Three bosons in a double well, in one dimension

Three bosons (ħ = m = 1) move in the continuum on the whole line, in the potential v(x) = −7 exp(−(x + 1)²) − 6.5 exp(−(x − 1)²). They have the Rydberg-dressed repulsion w(r) = 0.5/[1 + r⁶]. E is the lowest level, and E′ the second level.

Bounds, including those on v and orbital energies, are rounded outwards (lower ones down, upper ones up). Gaps come from the printed numbers.

Cutting the line at ±5 with Neumann conditions can only lower E, and v ≥ −0.001 outside. With one, two or three particles out there, their repulsion dropped and the rest bounded as below, the energy is at least −11.289 − 0.001 = −11.290, −5.794 − 2 × 0.001 = −5.796 or −3 × 0.001 = −0.003. So a lower bound for |x| < 5 holds on the whole line, up to −11.290.

Inside the cuts, orbitals 1 to 3 have energies of at least −5.794, −5.134, −3.281. Dropping w gives E ≥ −3 × 5.794 = −17.382.

A preliminary trial state gives E ≤ −16.52. Bazley's inequality w ≥ P[P(w + c)⁻¹P]⁻¹P − c holds for any projection P and shift c > 0. If P keeps the orbital products with energy under the cutoff −16.52 + 3c, all others stay at or above −16.52, and a finite matrix gives the bound. Projected singly, the pairs in the orbitals (1,1,1), even or odd under exchange, would trade means for harmonic means:
pair | number | ⟨w⟩ | 1/⟨1/(w + 0.5)⟩ − 0.5
(1,1) even | 3 | 0.331 | 0.274
First order is about −17.382 + 3 × 0.331 ≈ −16.389. The cutoff −15.02 keeps four states and gives −16.561. The best trial state's main configurations in the first eight orbitals have these uncertified weights.
orbitals | energy | in that matrix's lowest state | in the best trial state
(1,1,1) | −3 × 5.794 = −17.382 | 0.8786 | 0.8695
(1,1,2) | −2 × 5.794 − 5.134 = −16.722 | 0.0990 | 0.1020
(1,2,2) | −5.794 − 2 × 5.134 = −16.062 | 0.0222 | 0.0213
(1,1,3) | −2 × 5.794 − 3.281 = −14.869 | left out | 0.0060
(1,3,3) | −5.794 − 2 × 3.281 = −12.356 | left out | 0.0004
(1,2,3) | −5.794 − 5.134 − 3.281 = −14.209 | left out | 0.0004
(2,2,2) | −3 × 5.134 = −15.402 | 0.0002 | 0.0002
all others | – | under 0.0005 | 0.0002

Rayleigh–Ritz with walls at ±5 gives upper bounds, and gaps are relative to w's effect, 0.861.
c | cutoff | Neumann states | lower | upper | gap | time
0.5 | −15.02 | 4 | −16.561 | −16.500 | 7.1% | 40 ms
1.5 | −12.02 | 12 | −16.5237 | −16.5201 | 0.42% | 40 ms
3 | −7.52 | 50 | −16.5217 | −16.5204 | 0.15% | 50 ms
5 | −1.52 | 191 | −16.52110 | −16.52056 | 0.063% | 60 ms
10 | 13.48 | 965 | −16.520711 | −16.520677 | 0.0039% | 0.49 s
So −16.520711 ≤ E ≤ −16.520677. Removing particles in turn leaves two particles in [−11.28896, −11.28894], costing 5.231717 to 5.231771, then one particle in [−5.79320, −5.79319], costing 5.49574 to 5.49577.

The same method encloses the other states.
state | bound without w (inside the cuts) | main orbitals and weight | lower | upper | minus E
second level | −16.722 | (1,1,2), 84% | −15.733800 | −15.733758 | [0.786877, 0.786953]
third level | −16.062 | (1,2,2), 82% | −15.207632 | −15.207585 | [1.313045, 1.313126]

Other repulsions give:
w | E | E′ − E
0.05/[1 + r⁶] | [−17.28166, −17.28164] | [0.65952, 0.65956]
0.125/[1 + r⁶] | [−17.14014, −17.14011] | [0.66546, 0.66552]
0.25/[1 + r⁶] | [−16.91835, −16.91827] | [0.69194, 0.69210]
0.75/[1 + r⁶] | [−16.16859, −16.16822] | [0.88252, 0.88331]